A lower bound worked in full for FOO with O1–O2 at 1.7 Å, (3e, 3o)

The model geometry is Cs, with these bond lengths in Å: O1–O2 1.18; O2–F 1.59. Angle: F–O2–O1 111°. From there O1–O2 is set to 1.7 Å, the pieces moving rigidly. H is the Coulomb Hamiltonian of 3 electrons in the 3 natural orbitals of a ²A″ CASSCF/cc-pVDZ solution, with 11 inner orbitals (9 a′, 2 a″) kept full.

Orbitals (Cs labels; main atomic weights):
1 (a′): σ(O1–O2); O2 2p 52%, O1 2p 47%
2 (a″): O1 2pπ
3 (a′): σ*(O1–O2); O1 2p 50%, O2 2p 44%

With E_pq = Σ_σ a†_pσ a_qσ, and leaving out the constant energy of the nuclei and inner orbitals, H = Σ h_pq E_pq + ½ Σ (pq|rs)(E_pq E_rs − δ_qr E_ps). The integrals below, rounded to whole millihartrees (mEh), define this finite model, whose lower bounds say nothing about the continuum. Those not related to them by permutation symmetry are zero.
h₁₁ = −1694, h₂₂ = −1732, h₃₃ = −1467, h₁₃ = 181
(11|11) = 579, (22|22) = 827, (33|33) = 657, (11|22) = 516, (11|33) = 607, (22|33) = 566
(12|12) = 20, (13|13) = 257, (23|23) = 25
(11|13) = 15, (12|23) = −20, (13|22) = −216, (13|33) = −3

Enclose its lowest doublet energy E by a trial state and a certificate short enough to check.

Energy bounds are rounded outwards (lower ones down, upper ones up), and floors on eigenvalues and the certificate's constant are rounded down. Gaps come from the printed energies.

The determinant Φ with occupations |210⟩ has E₀ = 2h₁₁ + h₂₂ + (11|11) + 2(11|22) − (12|12) = −3529. These orthogonal functions have its spin:
E₃₁²Φ/2, with coupling to Φ (13|13) = 257, lies −2h₁₁ + 2h₃₃ − (11|11) + (33|33) − 2(11|22) + 2(22|33) + (12|12) − (23|23) = 627 above it
E₂₁E₃₂Φ, with squared norm 2 and coupling to Φ −h₁₃ − (11|13) + 2(12|23) − (13|22) = −20
On Φ and these, H − E₀ has the lower triangle [0; 257, 627; −20, 58, 408]. The coefficients 1, −0.36, 0.07 give E ≤ −3529 − 107.5048/1.1394 ≤ −3623.35. Full CI, which is numerically exact, gives E ≤ −3626.112, so the correlation energy E₀ − E is 97.112 mEh.

On 3 electrons, H is a sum over pairs of K = (h + h′)/2 + v, where h and h′ act on the pair's two electrons and v is their repulsion. A doublet has on average 1.5 singlet and 1.5 triplet pairs. Each costs at least K's lowest eigenvalue for its spin (the D condition). The normalized pair 11 has 2×(−1694)/2 + 579 = −1115.0, and 12 has (−1694 − 1732)/2 + 516 ± 20. Here are K's blocks, as rounded lower triangles, each with a floor on its eigenvalues that was proved by exact elimination.
Singlet 11, 13, 22, 33: [−1115.0; 149.2, −716.5; 20.0, −28.3, −905.0; 257.0, 123.7, 25.0, −810.0] ≥ −1271.0
Singlet 12, 23: [−1177.0; −145.5, −1008.5] ≥ −1260.9
Triplet 12, 23: [−1217.0; 105.5, −1058.5] ≥ −1269.8
Triplet 13: −1230.5
So E ≥ −1.5×1271.0 − 1.5×1269.8 = −3811.2, a gap of 191% of the correlation energy.

Holes give the Q condition. The full shell has the Fock elements F₁₁ = −1694 + 579 + 2×516 − 20 + 2×607 − 257 = 854, F₂₂ = −1732 + 827 + 2×516 − 20 + 2×566 − 25 = 1214, F₃₃ = −1467 + 657 + 2×607 − 257 + 2×566 − 25 = 1254 and F₁₃ = −219, and the energy tr(h + F) = −1571. Its 3 holes have −F for h and the same repulsion, and form 1.5 singlet and 1.5 triplet pairs.
Singlet 11, 13, 22, 33: [−275.0; 176.1, −190.0; 20.0, −28.3, −387.0; 257.0, 150.6, 25.0, −597.0] ≥ −744.6
Singlet 12, 23: [−498.0; −126.5, −643.0] ≥ −716.4
Triplet 12, 23: [−538.0; 86.5, −693.0] ≥ −731.7
Triplet 13: −704.0
So E ≥ −1571 − 1.5×744.6 − 1.5×731.7 ≥ −3785.5, a gap of 164%.

Subtracting squares first does better. Let γ_pq = ⟨E_pq⟩ and Γ_pq,rs = Σ_στ ⟨a†_pσ a†_qτ a_sτ a_rσ⟩ = Γ_qp,sr = Γ_rs,pq in a real state, so that ⟨H⟩ = Σ h_pq γ_pq + ½ Σ (pr|qs) Γ_pq,rs. ‖B‖² is ⟨B†B⟩ summed over any spin components, P†_pq = a†_p↑a†_q↓ + a†_q↑a†_p↓ (one term if p = q), and σ_pq = a†_p σ a_q with Pauli's matrices.
s₁ = ‖P†₁₃ + 0.99P†₁₁ + 0.37P†₃₃‖² = 3.117 − 1.9801γ₁₁ − 1.1369γ₃₃ − 2.72γ₁₃ + 0.49005Γ₁₁,₁₁ + Γ₁₃,₁₃ + Γ₁₃,₃₁ + 0.06845Γ₃₃,₃₃ + 1.98Γ₁₁,₁₃ + 0.3663Γ₁₁,₃₃ + 0.74Γ₁₃,₃₃
s₂ = ‖σ₁₃ − 0.35σ₃₁ + 0.16σ₂₂ − 0.1σ₁₁‖² = 0.3975γ₁₁ + 0.0768γ₂₂ + 3γ₃₃ − 0.6γ₁₃ − 0.03Γ₁₁,₁₁ + 0.032Γ₁₂,₁₂ + 0.064Γ₁₂,₂₁ − 2.245Γ₁₃,₁₃ − 1.1225Γ₁₃,₃₁ − 0.0768Γ₂₂,₂₂ + 0.39Γ₁₁,₁₃ + 2.1Γ₁₁,₃₃ − 0.416Γ₁₂,₂₃ − 0.208Γ₁₂,₃₂
s₃ = ‖P†₂₂ + 0.1P†₁₁‖² = 1.01 − 0.01γ₁₁ − γ₂₂ + 0.005Γ₁₁,₁₁ + 0.5Γ₂₂,₂₂ + 0.1Γ₁₁,₂₂

In ⟨H⟩ − 150.7s₁ − 70.3s₂ − 92.2s₃, these coefficients change:
constant: −3.117×150.7 − 1.01×92.2 ≥ −562.86
γ₁₁: −1694 + 1.9801×150.7 − 0.3975×70.3 + 0.01×92.2 ≈ −1422.62
γ₂₂: −1732 − 0.0768×70.3 + 92.2 ≈ −1645.2
γ₃₃: −1467 + 1.1369×150.7 − 3×70.3 ≈ −1506.57
γ₁₃: 362 + 2.72×150.7 + 0.6×70.3 ≈ 814.08
Γ₁₁,₁₁: 289.5 − 0.49005×150.7 + 0.03×70.3 − 0.005×92.2 ≈ 217.3
Γ₁₂,₁₂: 516 − 0.032×70.3 ≈ 513.75
Γ₁₂,₂₁: 20 − 0.064×70.3 ≈ 15.5
Γ₁₃,₁₃: 607 − 150.7 + 2.245×70.3 ≈ 614.12
Γ₁₃,₃₁: 257 − 150.7 + 1.1225×70.3 ≈ 185.21
Γ₂₂,₂₂: 413.5 + 0.0768×70.3 − 0.5×92.2 ≈ 372.8
Γ₃₃,₃₃: 328.5 − 0.06845×150.7 ≈ 318.18
Γ₁₁,₁₃: 30 − 1.98×150.7 − 0.39×70.3 ≈ −295.8
Γ₁₁,₂₂: 20 − 0.1×92.2 = 10.78
Γ₁₁,₃₃: 257 − 0.3663×150.7 − 2.1×70.3 ≈ 54.17
Γ₁₂,₂₃: −40 + 0.416×70.3 ≈ −10.76
Γ₁₂,₃₂: −432 + 0.208×70.3 ≈ −417.38
Γ₁₃,₃₃: −6 − 0.74×150.7 ≈ −117.52
Sharing each, unrounded, among its equal moments gives new integrals, and a new K.
Singlet 11, 13, 22, 33: [−988.03; 78.66, −665.26; 10.78, −28.28, −899.60; 54.17, 204.72, 25.00, −870.20] ≥ −1009.24
Singlet 12, 23: [−1004.66; −10.55, −984.88] ≥ −1009.24
Triplet 12, 23: [−1035.66; −0.21, −1034.88] ≥ −1035.72
Triplet 13: at least −1035.69
So E ≥ −562.86 − 1.5×1009.24 − 1.5×1035.72 = −3630.30, a gap of 4.3%, and with the short trial state −3630.30 ≤ E ≤ −3623.35.

What each square buys, with the weights optimized afresh each time:
square | E ≥ with those up to it | E ≥ with all but it
s₁ | −3667.7 | −3804.6
s₂ | −3646.5 | −3667.7
s₃ | −3630.3 | −3646.5

A semidefinite program over all squares of aa, a†a† and a†a (DQG) certifies −3629.54 (a gap of 3.5%, in 0.02 s). Adding T1 and T2′, the sums of two squares of cubic operators whose three-electron terms cancel, gives −3626.113 (exact but for rounding).